Quantum Max Cut on a graph with 6 vertices and 7 edges, with weights

On 6 qubits, hᵢⱼ = (1 − SWAPᵢⱼ)/2 projects on a singlet. Bound the top eigenvalue λ of Σ w hᵢⱼ over the 7 edges:
w = 3 on 3–4
w = 2 on 1–2, 2–3, 4–5, 5–6
w = 1 on 2–4, 2–6

Bounds are rounded outwards (lower ones down, upper ones up). Percentages come from the printed bounds, and the share of λ that the matching achieves is rounded down.

Any state's score bounds λ from below. A maximum cut, {1,4,6} | {2,3,5}, misses 2–3, and scores 11/2 as a product state. Singlets on the matching 1–2, 3–4, 5–6 leave 1/4 on the other edges, and score 7 + 6/4 = 8.5.

From above, a star of d edges has Σh ≤ (d+1)/2, so the positive parts of 2⟨h⟩ − 1 form a fractional matching. Its dual, yᵢ + yⱼ ≥ w with y = 3 on {4} and 2 on {2,6} (0 elsewhere), gives λ ≤ (13 + 7)/2 = 10.

Squares of Hermitian operators are nonnegative, and expand by h² = h and {hᵢⱼ, hᵢₖ} = (hᵢⱼ + hᵢₖ − hⱼₖ)/2.
  (4 − 3h₁₂ − (h₂₃ + h₂₆))² = 16 − 12h₁₂ − 5(h₂₃ + h₂₆) − 1.5(h₁₃ + h₁₆) − 0.5h₃₆, weight 11
  (7 − 6h₃₄ − 3h₄₅)² = 49 − 39h₃₄ − 24h₄₅ − 9h₃₅, weight 3
  (6 − 2h₄₅ − 5h₅₆)² = 36 − 15h₄₅ − 30h₅₆ − 5h₄₆, weight 4
  (4 − 2h₂₆ − 3h₅₆)² = 16 − 9h₂₆ − 12h₅₆ − 3h₂₅, weight 1
  (3 − 2(h₂₃ + h₂₄ + h₃₄))² = 9 − 6(h₂₃ + h₂₄ + h₃₄), weight 13
The weighted sum is ≥ 0, with constant 11×16 + 3×49 + 4×36 + 16 + 13×9 = 600. Dropping non-edges, each coefficient of −h should reach 66w:
  1–2: 11×12 = 132
  2–3: 11×5 + 13×6 = 133
  2–4: 13×6 = 78
  2–6: 11×5 + 9 = 64, short by 2
  3–4: 3×39 + 13×6 = 195, short by 3
  4–5: 3×24 + 4×15 = 132
  5–6: 4×30 + 12 = 132
Since h ≤ 1, λ ≤ (600 + 5)/66 < 9.1667.

Diagonalization certifies 8.74945 ≤ λ ≤ 8.74946. Measured from the lower end, the stars are 14% off and these squares 4.8%. At level k of a hierarchy, a semidefinite program finds the best sum of squares of degree-k polynomials in Paulis or swaps:
  Pauli level 1 (15 moments): λ ≤ 10.7584, 23% off
  swap level 1 (60 moments): λ ≤ 8.7559, 0.074% off
  Pauli level 2 (60 moments): λ ≤ 8.74946, <0.001% off
  swap level 2 (75 moments, 0.4 s): λ ≤ 8.74946, <0.001% off

Uncertified ⟨h⟩ at swap level 1 (in brackets, the top eigenstate): 0.97 (0.98) on 1–2, 0.35 (0.33) on 2–3, 0.18 (0.19) on 2–4, 0.32 (0.31) on 2–6, 0.95 (0.95) on 3–4, 0.43 (0.43) on 4–5, 0.95 (0.96) on 5–6. The relaxation puts 4.007 on the 10 pairs within {2…6}, where a total spin ≥ 1/2 allows (5 − 1)(5 + 3)/8 = 4. That constraint alone gives 8.7539, closing 31% of the gap.

Total spin 3 scores 0. For each lower total spin S, the top eigenvalue, and its bound from swap level 1 with ⟨hS²⟩ = S(S+1)⟨h⟩ imposed:
  S = 2, irrep [5,1], dimension 6 − 1 = 5: x/2 ≈ 4.567, where x⁴ − 18x³ + 104x² − 228x + 162 = 0; bound 4.568
  S = 1, irrep [4,2], dimension 15 − 6 = 9: 7.410; bound 7.472
  S = 0, irrep [3,3], dimension 20 − 15 = 5: x/2 ≈ 8.749, where x⁴ − 44x³ + 680x² − 4300x + 9024 = 0; bound 8.750
Only S = 0 has a bound reaching λ.

By the printed squares alone, the matching achieves 8.5/9.1667 ≥ 92.7% of λ.